10 particles with the Coulomb repulsion 1/r in a periodic 3D cell

10 identical classical particles lie in a periodic cell of volume 10, which is a 1 : 1 : 2 box. They and their images interact by v(r) = 1/r, in a uniform neutralizing background. Enclose e₀, the least value of the energy per particle e.

Bounds, including those on the frustration, are rounded outwards (lower ones down, upper ones up). Gaps come from the printed bounds.

The edges are 1.71, 1.71, 3.42, and the wave exp(2πik·x) with indices (n₁ n₂ n₃) has k² = q/11.696, where q = 4n₁² + 4n₂² + n₃². Take Ewald's split v = s + w with s = erfc(√π r)/r, and let a hat denote the Fourier transform. Then e = b + ½ Σ s(r) + ½ Σ m ŵ(k). The first sum is over a particle's partners and images, averaged over particles, and the second over k ≠ 0, with m = |Σ exp(2πik·x)|²/100. The constant is b = [−ŝ(0) − w(0)]/2 = −1.5. Both sums are nonnegative, and a particle's own images give 2.13×10⁻⁵, so e₀ ≥ −1.5000.

A Bravais lattice fits if its reciprocal basis has integer indices with determinant ±10. The best found are:
basis | q | first three r (partners) | ½ Σ s | ½ Σ m ŵ | e, at most
(1 1 2) (1 −1 2) (1 −1 −3) | 12, 12, 17 | 0.967 (2), 1.108 (4), 1.209 (4) | 0.03171 | 0.03495 | −1.4333
(1 −1 −2) (1 1 −2) (1 0 3) | 12, 12, 13 | 0.967 (2), 1.054 (4), 1.233 (2) | 0.0347 | 0.0381 | −1.4272
(1 −1 −1) (1 0 3) (1 1 −3) | 9, 13, 17 | 0.921 (2), 1.026 (2), 1.095 (2) | 0.0419 | 0.0514 | −1.4067
(1 1 1) (1 −1 −2) (1 −1 3) | 9, 12, 17 | 0.872 (2), 1.026 (2), 1.209 (4) | 0.04865 | 0.05531 | −1.3960
None of 304 numerical descents beats the first.

Following Delsarte and Yudin, move a function g(x) = Σ g_k cos(2πk·x)/10 from the first sum to the second. Both stay nonnegative if g lies below s summed over images and g_k ≥ −ŵ(k), and the bound rises by [g₀ − g(0)]/2. Linear programs find g, and Taylor bounds on boxes prove the inequality. Gaps are relative to the 0.0667 between b and the upper bound. Unused waves have g_k = 0, so their ½ Σ m ŵ is dropped, which is listed for the best trial on the same scale. The relaxed (dual) optimum can give an unused wave an impossible m ≤ −0.002, and the first with k² < 5.5 is named.
q up to | waves | lower bound | gap | dropped | violated | seconds
4 | 8 | −1.4938 | 91% | 52% | m(1 0 1) = −0.48 | 0.2
8 | 28 | −1.4777 | 67% | 52% | m(0 0 3) = −0.36 | 0.3
13 | 54 | −1.4562 | 34% | 15% | m(1 1 4) = −0.30 | 0.3
25 | 150 | −1.4406 | 11% | under 0.1% | m(1 0 5) = −0.084 | 0.3
41 | 296 | −1.4396 | 9.4% | under 0.1% | m(1 1 6) = −0.060 | 0.7
57 | 482 | −1.4395 | 9.3% | under 0.1% | m(0 0 8) = −0.16 | 0.9
So −1.4395 ≤ e₀ ≤ −1.4333.

Some waves of the best certificate, with m averaged over those related by symmetry (uncertified; 0 means zero within the solvers' tolerance):
indices | number | q | k | ŵ | ŵ + g_k | m, relaxed | m, trial
(0 0 1) | 2 | 1 | 0.292 | 2.85 | 2.86 | 0 | 0
(0 0 2) | 2 | 4 | 0.585 | 0.318 | 0.306 | 0 | 0
(1 0 0) | 4 | 4 | 0.585 | 0.318 | 0.299 | 0 | 0
(1 0 1) | 8 | 5 | 0.654 | 0.194 | 0.173 | 0 | 0
(1 0 2) | 8 | 8 | 0.827 | 0.0543 | 0.0339 | 0 | 0
(1 1 0) | 4 | 8 | 0.827 | 0.0543 | 0.0292 | 0 | 0
(0 0 3) | 2 | 9 | 0.877 | 0.0369 | 0.0230 | 0 | 0
(1 1 1) | 8 | 9 | 0.877 | 0.0369 | 0.0151 | 0 | 0
(1 1 2) | 8 | 12 | 1.013 | 0.0124 | 0 | 0.39 | 0.50
(1 0 3) | 8 | 13 | 1.054 | 0.00872 | 2.4×10⁻⁶ | 0 | 0
(0 0 4) | 2 | 16 | 1.170 | 0.00316 | 0 | 0.21 | 0
(2 0 0) | 4 | 16 | 1.170 | 0.00316 | 0 | 0.64 | 0.50
(1 1 3) | 8 | 17 | 1.206 | 0.00228 | 0 | 0.66 | 0.50
(2 0 1) | 8 | 17 | 1.206 | 0.00228 | 0 | 0.22 | 0.25
(1 0 4) | 8 | 20 | 1.308 | 0.000865 | 0.0018 | 0 | 0
(2 0 2) | 8 | 20 | 1.308 | 0.000865 | 0.00058 | 0 | 0
(2 1 0) | 8 | 20 | 1.308 | 0.000865 | 1.7×10⁻⁶ | 0 | 0
(2 0 4) | 8 | 32 | 1.654 | 2.15×10⁻⁵ | 0.00032 | 0 | 0.25
Over all waves, and from unrounded values, the trial's ½ Σ (ŵ + g_k) m is 5% of the gap, with 5% from (2 0 4), and its pairs' s − g is the rest.

The infinite bcc crystal has e = −1.4442. This cell provably frustrates it, by between 0.0047 and 0.011 per particle.